A ring of 16 squares around 1/10 of a flux quantum

· · · A ·
B C D E ·
F G ○ H ·
I J K L ·
M · N O P

A flux f = 1/10 threads the hole ○, and the lettered unit squares are field-free, with Neumann walls. Bound the lowest eigenvalue λ₁ of the continuum magnetic Laplacian.

Bounds, including those on the difference between two levels, are rounded outwards (lower ones down, upper ones up). Gaps and that difference come from the printed bounds.

For an upper bound, let ψ have constant modulus, and let its phase change only across the strips from the hole to the outside: D and H of length 1; FG and KN of length 2. They add like resistors, to Σ1/length = 3, so λ₁ ≤ (π/5)²/(16×3) ≤ 0.00823.

From below, split ψ into its means on the squares and a remainder, which costs at least π². That gives 1/λ₁ ≤ 1/a + 1/π², where a is the lowest level of the squares' graph Laplacian, with the phase π/5 on JK. Less 0.00346, that matrix has these Gaussian pivots:

square | neighbours | diagonal | pivot
A | E | 0.99654 | 0.997
B | C F | 1.99654 | 1.997
C | B D G | 2.99654 | 2.496
D | C E | 1.99654 | 1.596
E | A D H | 2.99654 | 1.366
F | B G I | 2.99654 | 2.358
G | C F J | 2.99654 | 1.761
H | E L | 1.99654 | 1.230
I | F J M | 2.99654 | 2.397
J | G I K | 2.99654 | 1.689
K | J L N | 2.99654 | 2.404
L | H K O | 2.99654 | 1.683
M | I | 0.99654 | 0.326
N | K O | 1.99654 | 1.345
O | L N P | 2.99654 | 1.004
P | O | 0.99654 | 0.00014

All 16 are positive, so a > 0.00346 and λ₁ ≥ 0.00345. On Crouzeix–Raviart triangles of diameter h:

h | edges | Liu's bound | linear Ritz | gap/Ritz | time
1 | 109 | 0.00386 | 0.00511 | 24% | 20 ms
1/2 | 410 | 0.00417 | 0.00468 | 11% | 30 ms
1/4 | 1588 | 0.00431 | 0.00452 | 4.6% | 60 ms
1/8 | 6248 | 0.004369 | 0.004451 | 1.8% | 0.3 s

Given Liu's bound on a higher level, Lehmann–Goerisch with quartic elements encloses two.

f | graph bound | given | λ₁ | λ₂ | strips' bound
1/16 | 0.00134 | λ₃ ≥ 0.365 | 0.001727 to 0.001728 | 0.2856 to 0.2858 | π²/3072 ≤ 0.00322
1/10 | 0.00345 | λ₃ ≥ 0.372 | 0.004409 to 0.004410 | 0.2750 to 0.2751 | π²/1200 ≤ 0.00823
1/8 | 0.00539 | λ₃ ≥ 0.378 | 0.006870 to 0.006872 | 0.2665 to 0.2667 | π²/768 ≤ 0.0129
1/4 | 0.0210 | λ₃ ≥ 0.405 | 0.02681 to 0.02682 | 0.2172 to 0.2174 | π²/192 ≤ 0.0515
3/8 | 0.0449 | λ₃ ≥ 0.423 | 0.05696 to 0.05697 | 0.1667 to 0.1668 | 3π²/256 ≤ 0.116
7/16 | 0.0577 | λ₃ ≥ 0.428 | 0.07258 to 0.07259 | 0.1457 to 0.1459 | 49π²/3072 ≤ 0.158
1/2 | 0.0644 | λ₃ ≥ 0.429 | 0.08058 to 0.08059 | 0.1359 to 0.1360 | π²/48 ≤ 0.206

At f = 1/2 they avoid crossing by 0.0553 to 0.0555, and the lower quartic state has these probabilities, in percent and uncertified:

   ·    ·    ·  0.1    ·
 7.6  5.2  1.4  0.1    ·
 8.8  7.5    ○  1.4    ·
10.4  9.0  7.2  5.2    ·
11.8    ·  8.1  7.8  8.4